Cutting planes from counting electrons and coupling spins: 6 electrons in 6 orbitals of triplet carbon suboxide

Triplet carbon suboxide (C₃O₂, SMILES O=C=C=C=O, with its heavy atoms numbered from the left). It lies along z. Bond lengths in Å: O1–C2, C4–O5 1.19; C2–C3, C3–C4 1.30. We keep 6 electrons in 6 localized ROHF/6-31G orbitals of the triplet, and freeze the other 28. Filled in the mean field: 1 = πy(O1–C2), 2 = πx(C2–C3–C4). Half filled: 3 = py(C3), 4 = px(O1) − px(C2) + px(C4) − px(O5). Empty: 5 = πy*(O1–C2–C3), 6 = πx*(C2–C3–C4).

H = Σ h_pq E_pq + ½ Σ (pq|rs)(E_pq E_rs − δ_qr E_ps), where E_pq = a_p†a_q + b_p†b_q, and a and b annihilate up and down electrons. Our bounds are for this finite model, defined by these rounded integrals, with h_pq = h_qp, (pq|rs) = (qp|rs) = (rs|pq) and all others zero. Repulsion integrals under 4 were replaced by their mean field. All energies are in millihartree.
h11 = −2262, h22 = −2220, h33 = −2086, h44 = −1750, h55 = −1923, h66 = −1690, h13 = −76, h15 = 85, h24 = 154, h26 = 115, h35 = 22, h46 = 239
(11|11) = 561, (11|22) = 265, (11|33) = 285, (11|44) = 304, (11|55) = 495, (11|66) = 300, (22|22) = 457, (22|33) = 400, (22|44) = 333, (22|55) = 341, (22|66) = 421, (33|33) = 429, (33|44) = 302, (33|55) = 344, (33|66) = 376, (44|44) = 348, (44|55) = 336, (44|66) = 357, (55|55) = 530, (55|66) = 363, (66|66) = 427
(13|13) = 54, (14|14) = 7, (15|15) = 132, (16|16) = 5, (23|23) = 16, (24|24) = 73, (25|25) = 7, (26|26) = 88, (35|35) = 69, (36|36) = 9, (45|45) = 10, (46|46) = 120, (56|56) = 10
(11|13) = −80, (11|15) = 58, (11|24) = −77, (11|26) = 21, (11|35) = −98, (11|46) = −122, (22|13) = 53, (22|15) = −43, (22|26) = −75, (22|35) = 56, (33|13) = 44, (33|15) = −11, (33|26) = −71, (33|35) = 63, (44|13) = 9, (44|15) = −24, (44|26) = 27, (55|13) = −15, (55|15) = −36, (55|24) = −83, (55|26) = 5, (55|35) = −58, (55|46) = −119, (66|13) = 35, (66|15) = −36, (66|26) = −34, (66|35) = 34
(12|23) = 5, (12|45) = 4, (12|56) = −5, (13|15) = −64, (13|24) = 5, (13|26) = −21, (13|35) = 44, (13|46) = 19, (14|16) = −5, (15|24) = 24, (15|26) = −9, (15|35) = −18, (15|46) = 14, (16|25) = −4, (23|25) = 4, (23|36) = −10, (23|45) = 4, (23|56) = −7, (24|35) = 33, (24|46) = 86, (25|36) = −5, (25|45) = −5, (26|35) = −42, (35|46) = 47, (45|56) = −9

How far can a lower bound on the energy E of the lowest triplet be raised by linear inequalities that can be derived by hand, with no new matrix conditions? The variational 2-RDM (two-electron reduced density matrix) lower bound, or bootstrap, is a semidefinite program. Its unknowns are the one- and two-body moments (expectation values), and it minimizes ⟨H⟩ under conditions that the true state meets. The moments that it finds, the minimizer, need not be those of any state. They can be taken real, and averaged over spin rotations and the changes of orbitals' signs that leave H unchanged. For an open shell, averaging over rotations makes the program smaller but the bound weaker. We start with the sum rules ⟨N⟩ = 6, ⟨E_pq N⟩ = 6⟨E_pq⟩ and ⟨S²⟩ = 2, and with ⟨O†O⟩ ≥ 0 for every O that removes two electrons (the P condition), adds two (Q) or moves one (G). At each step we try several further conditions, and keep the cheapest that gains at least half as much as the best.

For orbital 1, say, n1 = E11, m1 = 2 − n1, q1 = n1 − 1, S1 is its spin, and z1, s1 and d1 project on zero, single and double occupation. A configuration lists the number of electrons in each orbital. The upper bound comes from a trial state, here the lowest triplet eigenvector, at −7991.317. Its main configurations, with their weights rounded down, are 221100 89.3%, 211101 2.4%, 121110 1.9%, 122100 1.9%, 021120 1.5%, 022110 0.71%. Numbers are computed in floating point unless they are called proved. Proved bounds are rounded outwards. Unproved energies and gains can be off by 1 in their last digit, as we round them so that they add up. Working uses the printed numbers, an expectation value given without working uses the unrounded moments, and a 0 may be a small number rounded.

Step 1. P, Q and G give −8017.657, which leaves a gap of 26.340. We show a few of the moments, rounded, in units of 10⁻³. We mostly pick ones that differ a lot from the trial state's, or that a test below depends on.
moment | meaning | trial state | minimizer
d6 | πx*(C2–C3–C4) doubly occupied | 8 | 20
q3 | excess electrons in py(C3) | 23 | 207
s3 | py(C3) singly occupied | 964 | 788
m2n6 | holes in πx(C2–C3–C4) times electrons in πx*(C2–C3–C4) | 61 | 131
S1·S2 | spin correlation of πy(O1–C2) and πx(C2–C3–C4) | 0 | 18
S1·S4 | spin correlation of πy(O1–C2) and orbital 4 | 10 | 28
E51² | a pair from πy(O1–C2) to πy*(O1–C2–C3) | −242 | −332
Against the trial state, the minimizer changes the terms of H that move no electrons by +20.73. Among the others, it saves most on moving a pair from πy(O1–C2) to πy*(O1–C2–C3) (−11.84), then a pair from πx(C2–C3–C4) to πx*(C2–C3–C4) (−8.13), then an electron from πx(C2–C3–C4) to πx*(C2–C3–C4) (−7.80).

To find the numbered tests, we scan thousands of simple inequalities at the minimizer, and pick a few that it breaks, favouring short ones with a large estimated gain. For contrast, we sometimes add one that it meets.

(1) Let F be the part of H on py(C3) and orbital 4, with the mean field of electrons outside (2 in orbital 1, 2 in orbital 2), which makes h33 = −786, h44 = −556 and h34 = 0.
Diagonalizing it for each number of electrons and spin that can occur there, and rounding down to eighths, shows that F is at least: (0, 0) 0, (1, ½) −786, (2, 0) −1143, (2, 1) −1040, (3, ½) −1095, (4, 0) −699.
With X = n3 + n4 − 2 and T = S3 + S4, it follows that F ≥ L = −1144 − 154 X + 164 X² + 52 T². This is a subsystem constraint.
As plain numbers, the minimizer has ⟨F⟩ = −1056.32, ⟨X⟩ = 0.0541, ⟨X²⟩ = 0.0677 and ⟨T²⟩ = 1.6075, so ⟨F − L⟩ = −1056.32 + 1144 + 154(0.0541) − 164(0.0677) − 52(1.6075) ≈ 1.32, so it holds. The trial state gives 3.82.

(2) X = m2 − n6, or 2 less the electrons in πx(C2–C3–C4) and πx*(C2–C3–C4), takes integer values, so X² ≥ X.
⟨X⟩ = ⟨m2 − n6⟩ = 123 − 73 = 50
⟨X²⟩ = ⟨m2 + n6 + 2 z2 + 2 d6 − 2 m2n6⟩ = 123 + 73 + 2(22) + 2(20) − 2(131) = 18
⟨½X(X − 1)⟩ = ½(18) − ½(50) = −16, which is impossible. The trial state gives 4.6. Mixing in 16/20.6 ≈ 78% of the trial state would repair it, so alone it can close at most that much of the gap.

(3) While πy(O1–C2) holds one electron, the other orbitals have spin ½ or 3/2, to make 1 in all. Then S1·S = ½(S² + S1² − (S − S1)²) is 1 or −½. So S1·S ≤ s1.
⟨S1·S⟩ = ⟨¾ s1 + S1·S2 + S1·S3 + S1·S4 + S1·S5 + S1·S6⟩ = ¾(45) + 18 + 11 + 28 + 5 + 13 ≈ 109
⟨s1 − S1·S⟩ = 45 − 109 = −64, which is impossible. The trial state gives 3.2.

(4) The spin of orbital 4 can couple to πy(O1–C2) only while that holds one electron, and S1·S4 is −¾ in a singlet and ¼ in a triplet. So S1·S4 ≤ ¼ s1.
⟨¼ s1 − S1·S4⟩ = ¼(45) − 28 = −16.75, which is impossible. The trial state gives 1.4.

A condition's cost is its number of Lagrange multipliers: one for an equation or inequality, and r(r + 1)/2 for each spin block with r rows, which makes 2034 for P, Q and G. Its gain is the rise in the bound when we add it and solve again.
condition | cost | gain
(2) alone | 1 | 0.737
(3) alone | 1 | 3.233
(4) alone | 1 | 1.427
(3) for every choice of orbitals | 6 | 3.724
(2) for every choice of orbitals | 15 | 0.737
(4) for every choice of orbitals | 30 | 2.763
We keep (3) alone, and the gap falls to 23.107.

Step 2.
moment | meaning | trial state | minimizer
q3 | excess electrons in py(C3) | 23 | 124
q4 | excess electrons in orbital 4 | −3 | −78
s3 | py(C3) singly occupied | 964 | 872
q4n5 | excess electrons in orbital 4 times electrons in πy*(O1–C2–C3) | −2 | 24
E62² | a pair from πx(C2–C3–C4) to πx*(C2–C3–C4) | −170 | −268

(5) An orbital that is empty or doubly occupied acts as a spin ½ (Anderson's pseudospin), which adding a pair flips. W = ¼[(n4 − 1)(n5 − 1) + (E45² + E54²)] is a product of the pseudospins of orbital 4 and πy*(O1–C2–C3). It is ¼ or −¾ if neither is singly occupied, and otherwise 0. So W ≤ ¼(1 − s4).
⟨¼(1 − s4) − W⟩ = ⟨¼ + ¼ q4 − ¼ s4 − ¼ q4n5 − ½ E54²⟩ = 250 + ¼(−78) − ¼(921) − ¼(24) − ½(0) = −5.75, which is impossible. The trial state gives 1.4. So alone it can close at most 5.75/7.15 ≈ 80% of the gap.

(6) An odd number of electrons in πx(C2–C3–C4), πy*(O1–C2–C3) and πx*(C2–C3–C4) leaves a net spin. With Y = m2 − 2 q4 + n5 − n6 − 1 and T = S2 − S5 + S6, Y + 2Tz is odd, so its square is at least 1, and averaging over rotations gives 3Y² + 4T² ≥ 3.
⟨Y²⟩ = ⟨5 − m2 + 4 q4 − n5 + 3 n6 + 2 z2 − 4 s4 + 2 d5 + 2 d6 − 4 m2q4 + 2 m2n5 − 2 m2n6 − 4 q4n5 + 4 q4n6 − 2 n5n6⟩ = 5000 − 114 + 4(−78) − 106 + 3(67) + 2(22) − 4(921) + 2(30) + 2(21) − 4(15) + 2(91) − 2(125) − 4(24) + 4(0) − 2(70) = 767
⟨T²⟩ = ⟨¾ s2 + ¾ s5 + ¾ s6 − 2 S2·S5 + 2 S2·S6 − 2 S5·S6⟩ = ¾(71) + ¾(47) + ¾(26) − 2(20) + 2(−2) − 2(7) = 50
⟨3Y² + 4T² − 3⟩ = 3(767) + 4(50) − 3000 = −499, which is impossible. The trial state gives 240. So alone it can close at most 499/739 ≈ 68% of the gap.

(7) X = q3 + n5 − m1, the electrons in πy(O1–C2), py(C3) and πy*(O1–C2–C3) less 3, takes integer values, so X² ≥ X.
⟨X⟩ = ⟨q3 + n5 − m1⟩ = 124 + 106 − 105 = 125
⟨X²⟩ = ⟨1 + m1 + n5 + 2 z1 − s3 + 2 d5 − 2 m1q3 − 2 m1n5 + 2 q3n5⟩ = 1000 + 105 + 106 + 2(33) − 872 + 2(30) − 2(32) − 2(149) + 2(−18) = 67
⟨½X(X − 1)⟩ = ½(67) − ½(125) = −29, which is impossible. The trial state gives 0.3.

condition | cost | gain
(5) alone | 1 | 0.298
(6) alone | 1 | 0.852
(7) alone | 1 | 1.248
(4) alone | 1 | 0.342
(7) for every choice of orbitals | 20 | 1.248
(5) for every choice of orbitals | 30 | 0.301
(4) for every choice of orbitals | 30 | 0.852
We keep (7) alone, and the gap falls to 21.859.

Step 3.
moment | meaning | trial state | minimizer
q4 | excess electrons in orbital 4 | −3 | −74
s3 | py(C3) singly occupied | 964 | 892
z1 | πy(O1–C2) empty | 24 | 35
S2·S5 | spin correlation of πx(C2–C3–C4) and πy*(O1–C2–C3) | 0 | 17
E62² | a pair from πx(C2–C3–C4) to πx*(C2–C3–C4) | −170 | −266

(8) W = S1·S3 − 3 S1·S4 vanishes unless πy(O1–C2) has an unpaired electron. If only orbital 3 has one too, W ≥ −¾, and if only 4 has, W ≥ −¾. If both have, W is −½ in the quartet and ½ ± ½√13 in the doublets. So, rounding down, W ≥ −(11/8) s1.
⟨(11/8) s1 + S1·S3 − 3 S1·S4⟩ = (11/8)(37) + (−15) − 3(18) ≈ −18.1, which is impossible. The trial state gives 25.9. So alone it can close at most 18.1/44 ≈ 41% of the gap.

(9) Let T = S1 + S3 + S5, the spin of πy(O1–C2), py(C3) and πy*(O1–C2–C3), and R = S − T. They must couple to spin 1, so T·S = ½(S² + T² − R²) is 0 if T² = 0, and otherwise has these ranges: T² = ¾, −½ to 1; T² = 2, −1 to 2; T² = 15/4, −3/2 to 5/2. So 4 T² − 3 T·S ≥ 0.
⟨T²⟩ = ⟨¾ s1 + ¾ s3 + ¾ s5 + 2 S1·S3 + 2 S1·S5 + 2 S3·S5⟩ = ¾(37) + ¾(892) + ¾(38) + 2(−15) + 2(0) + 2(−14) ≈ 667
⟨T·R⟩ = ⟨S1·S2 + S1·S4 + S1·S6 + S2·S3 + S3·S4 + S3·S6 + S2·S5 + S4·S5 + S5·S6⟩ = −2 + 18 + 8 + 15 + 218 + 11 + 17 + 14 + 9 = 308
With T·S = T² + T·R, ⟨4 T² − 3 T·S⟩ = ⟨T² − 3 T·R⟩ = 667 − 3(308) = −257, which is impossible. The trial state gives 8.4.

(10) The spin of πx(C2–C3–C4) can couple to πy*(O1–C2–C3) only while that holds one electron. So S2·S5 ≤ ¼ s5.
⟨¼ s5 − S2·S5⟩ = ¼(38) − 17 = −7.5, which is impossible. The trial state gives 8.5. So alone it can close at most 7.5/16 ≈ 47% of the gap.

condition | cost | gain
(8) alone | 1 | 0.126
(9) alone | 1 | 5.654
(10) alone | 1 | 0.223
(6) alone | 1 | 0.028
(9) for every choice of orbitals | 20 | 6.036
(10) for every choice of orbitals | 30 | 0.882
(4) for every choice of orbitals | 30 | 0.882
(8) for every choice of orbitals | 120 | 0.162
The last addition has cut the gain of (6) from 0.852 to 0.028. We keep (9) alone, and the gap falls to 16.205.

Step 4.
moment | meaning | trial state | minimizer
q3 | excess electrons in py(C3) | 23 | 70
q4 | excess electrons in orbital 4 | −3 | −42
s4 | orbital 4 singly occupied | 994 | 950
S1·S3 | spin correlation of πy(O1–C2) and py(C3) | −6 | 9
E51² | a pair from πy(O1–C2) to πy*(O1–C2–C3) | −242 | −298
Against the trial state, the minimizer changes the terms of H that move no electrons by +11.92. Among the others, it saves most on moving a pair from πy(O1–C2) to πy*(O1–C2–C3) (−7.29), then two electrons from πx(C2–C3–C4) and py(C3) to πy*(O1–C2–C3) and πx*(C2–C3–C4) (−5.27), then a pair from πx(C2–C3–C4) to πx*(C2–C3–C4) (−4.97).

(11) Let T = S3 + S5, the spin of py(C3) and πy*(O1–C2–C3), and R = S − T. They must couple to spin 1, so T·S = ½(S² + T² − R²) is 0 if T² = 0, and otherwise has these ranges: T² = ¾, −½ to 1; T² = 2, −1 to 2. So 4 T² − 3 T·S ≥ 0.
⟨T²⟩ = ⟨¾ s3 + ¾ s5 + 2 S3·S5⟩ = ¾(920) + ¾(47) + 2(−5) ≈ 715
⟨T·R⟩ = ⟨S1·S3 + S2·S3 + S3·S4 + S3·S6 + S1·S5 + S2·S5 + S4·S5 + S5·S6⟩ = 9 + 8 + 223 + 5 + 3 + 7 + 13 + 3 = 271
With T·S = T² + T·R, ⟨4 T² − 3 T·S⟩ = ⟨T² − 3 T·R⟩ = 715 − 3(271) = −98, which is impossible. The trial state gives 18.7. So alone it can close at most 98/116.7 ≈ 84% of the gap.

(12) An odd number of electrons in πy(O1–C2), πx(C2–C3–C4) and πx*(C2–C3–C4) leaves a net spin. With Y = m1 + m2 − 2 q4 − n6 − 1 and T = S1 + S2 + S6, Y + 2Tz is odd, so 3Y² + 4T² ≥ 3.
⟨Y²⟩ = ⟨5 − m1 − m2 + 4 q4 + 3 n6 + 2 z1 + 2 z2 − 4 s4 + 2 d6 + 2 m1m2 − 4 m1q4 − 2 m1n6 − 4 m2q4 − 2 m2n6 + 4 q4n6⟩ = 5000 − 116 − 68 + 4(−42) + 3(58) + 2(35) + 2(20) − 4(950) + 2(16) + 2(74) − 4(30) − 2(59) − 4(3) − 2(98) + 4(3) = 878
⟨T²⟩ = ⟨¾ s1 + ¾ s2 + ¾ s6 + 2 S1·S2 + 2 S1·S6 + 2 S2·S6⟩ = ¾(46) + ¾(28) + ¾(25) + 2(−14) + 2(0) + 2(−2) ≈ 42
⟨3Y² + 4T² − 3⟩ = 3(878) + 4(42) − 3000 = −198, which is impossible. The trial state gives 236. So alone it can close at most 198/434 ≈ 46% of the gap.

(13) W = ¼[(n4 − 1)(n5 − 1) − (E45² + E54²)] is a product of the pseudospins of orbital 4 and πy*(O1–C2–C3). It is ¼ or −¾ if neither is singly occupied, and otherwise 0. So W ≤ ¼(1 − s4).
⟨¼(1 − s4) − W⟩ = ⟨¼ + ¼ q4 − ¼ s4 − ¼ q4n5 + ½ E54²⟩ = 250 + ¼(−42) − ¼(950) − ¼(23) + ½(1) = −3.25, which is impossible. The trial state gives 1.3. So alone it can close at most 3.25/4.55 ≈ 71% of the gap.

condition | cost | gain
(11) alone | 1 | 0.557
(12) alone | 1 | 0.162
(13) alone | 1 | 0.067
(11) for every choice of orbitals | 15 | 0.566
(13) for every choice of orbitals | 30 | 0.067
(4) for every choice of orbitals | 30 | 0.014
(10) for every choice of orbitals | 30 | 0.014
We keep (11) alone, and the gap falls to 15.648.

In one more step we solve with 4 conditions, but the one that we would keep narrows the gap by under 1%. We stop without it.

Erdahl's T1 condition is ⟨O†O + OO†⟩ ≥ 0 for any sum O of products of three annihilators. The three-body terms cancel. T2 is like T1, but for products of a creator followed by two annihilators. T2′ extends T2 by letting each of its two squares add its own single annihilators, on any of the same orbitals, to O.
These four additions cost 4, and close 41% of the gap. Leaving out each addition in turn would lose 0.865, 1.044, 3.890 and 0.557. For comparison, P, Q and G would leave 10.830 with all of T1 at a cost of 2695, or 6.890 with all of T2′ at a cost of 30201. On top of all of T2′, our inequalities would still gain 2.382, so it doesn't imply them all.

For the member of the multiplet with Sz = S, which S₊ annihilates, instead of the average over rotations, P, Q and G alone would cost 5772 and leave an energy gap of 3.781.

For the conditions that we kept, the Lagrange multipliers write H as a constant plus terms with nonnegative expectation values (a sum-of-squares certificate, too long to print). Rounding them and the trial state, checking in exact arithmetic and rounding the result outwards proves −8006.965 ≤ E ≤ −7991.316.
Evaluating the certificate in the trial state shows where the remaining gap is, rounded so as to add up: 1.879 in P, 2.236 in Q, 10.858 in G, 0.151 in (3), 0.023 in (7), 0.274 in (9) and 0.227 in (11).